Bound states of a network with seven attractive vertices and one lead

The wires are AC, BE, CE, DF, DG, EH, FH, GH of length 1; AB, CD of length 2. A half-infinite lead starts at E. A continuous ψ has the energy ∫ψ′² + Σαψ(vertex)², with α = −3/2 at A and H; α = −1 at B, F and G; α = −1/2 at C and D; α = 0 at E. Count the levels λ = −κ² below the continuum, and bound them.

Bounds on λ and κ are rounded outwards (lower ones down, upper ones up), and for the supersolution κ coth κℓ is rounded down and κ/sinh κℓ up. Percentages and factors come from the printed bounds, and are rounded up.

For given vertex values, named after the vertices, the least energy is approached with ψ linear on the wires and nearly constant on the leads:

B²/2 + 2C² + 2D² + 3E² + F² + G² + 3H²/2 − AB − 2AC − 2BE − CD − 2CE − 2DF − 2DG − 2EH − 2FH − 2GH
= (1/2)(B − A − 2E)² − (1/2)(A + 2C + 2E)² + 4(C − D/8 + E/4)² + (11/4)(E + D/22 − 4H/11)² + (F − D − H)² + (41/44)(D − 44G/41 − 42H/41)² − (3/41)(G + 83H/3)² + (331/6)H².

With two negative squares, there are exactly two negative levels.

Cutting every wire at its midpoint lowers all levels, and forcing ψ = 0 at a vertex's neighbours raises the lowest. Either way, each attractive vertex is left at the centre of a star, whose κ solves one equation.

vertex | cut star | pinned star
A | κ[tanh(κ/2) + tanh(κ)] = 3/2, κ ≤ 1.133 | unbound: Σ1/ℓ = 3/2 ≥ 3/2
B | κ[tanh(κ/2) + tanh(κ)] = 1, κ ≤ 0.888 | unbound: Σ1/ℓ = 3/2 ≥ 1
C, D | κ[2 tanh(κ/2) + tanh(κ)] = 1/2, κ ≤ 0.514 | unbound: Σ1/ℓ = 5/2 ≥ 1/2
F, G | κ[2 tanh(κ/2)] = 1, κ ≤ 1.044 | unbound: Σ1/ℓ = 2 ≥ 1
H | κ[3 tanh(κ/2)] = 3/2, κ ≤ 1.044 | unbound: Σ1/ℓ = 3 ≥ 3/2

So λ₁ ≥ −1.29. No pinned star binds, though the network does.

For given vertex values, the least energy plus κ²∫ψ² is a quadratic form. Its matrix Q has the diagonal α + κ×(leads) + Σκ coth κℓ and the off-diagonals −κ/sinh κℓ. At κ = 0.86, (κ coth κℓ, κ/sinh κℓ) is (1.235, 0.887) for ℓ = 1; (0.916, 0.319) for ℓ = 2. Rounded down and applied to (51, 31, 26, 35, 21, 52, 52, 51), Q gives

A: 0.651×51 − 0.319×31 − 0.887×26 = 0.25
B: 1.151×31 − 0.319×51 − 0.887×21 = 0.785
C: 2.886×26 − 0.887×(51 + 21) − 0.319×35 = 0.007
D: 2.886×35 − 0.319×26 − 0.887×(52 + 52) = 0.468
E: 4.565×21 − 0.887×(31 + 26 + 51) = 0.069
F: 1.470×52 − 0.887×(35 + 51) = 0.158
G: 1.470×52 − 0.887×(35 + 51) = 0.158
H: 2.205×51 − 0.887×(21 + 52 + 52) = 1.58

Such a positive vector with no negative row (a supersolution) makes Q positive semidefinite, so λ₁ ≥ −0.7396. In general Q has one negative pivot for each level below −κ². Take the pivots from A to H.

At κ = 0.854 they are 0.644, 0.985, 1.45, 2.81, 2.58, 1.18, 1.11, 0.0058, and at 0.853 the negative one is H's −0.0047, so −0.7294 ≤ λ₁ ≤ −0.7276.
At κ = 0.719 they are 0.472, 0.694, 0.132, 1.65, −38.6, 1.03, 0.938, 0.018, and at 0.718 the negative ones are E's −48 and H's −0.00043, so −0.5170 ≤ λ₂ ≤ −0.5155.

Against those upper bounds, κ² of the deepest cut stars overstates the binding energies by at most 77% and a factor of 2.2, and the supersolution, with κ set just above the numerical ground state's, overstates the first by at most 1.7%.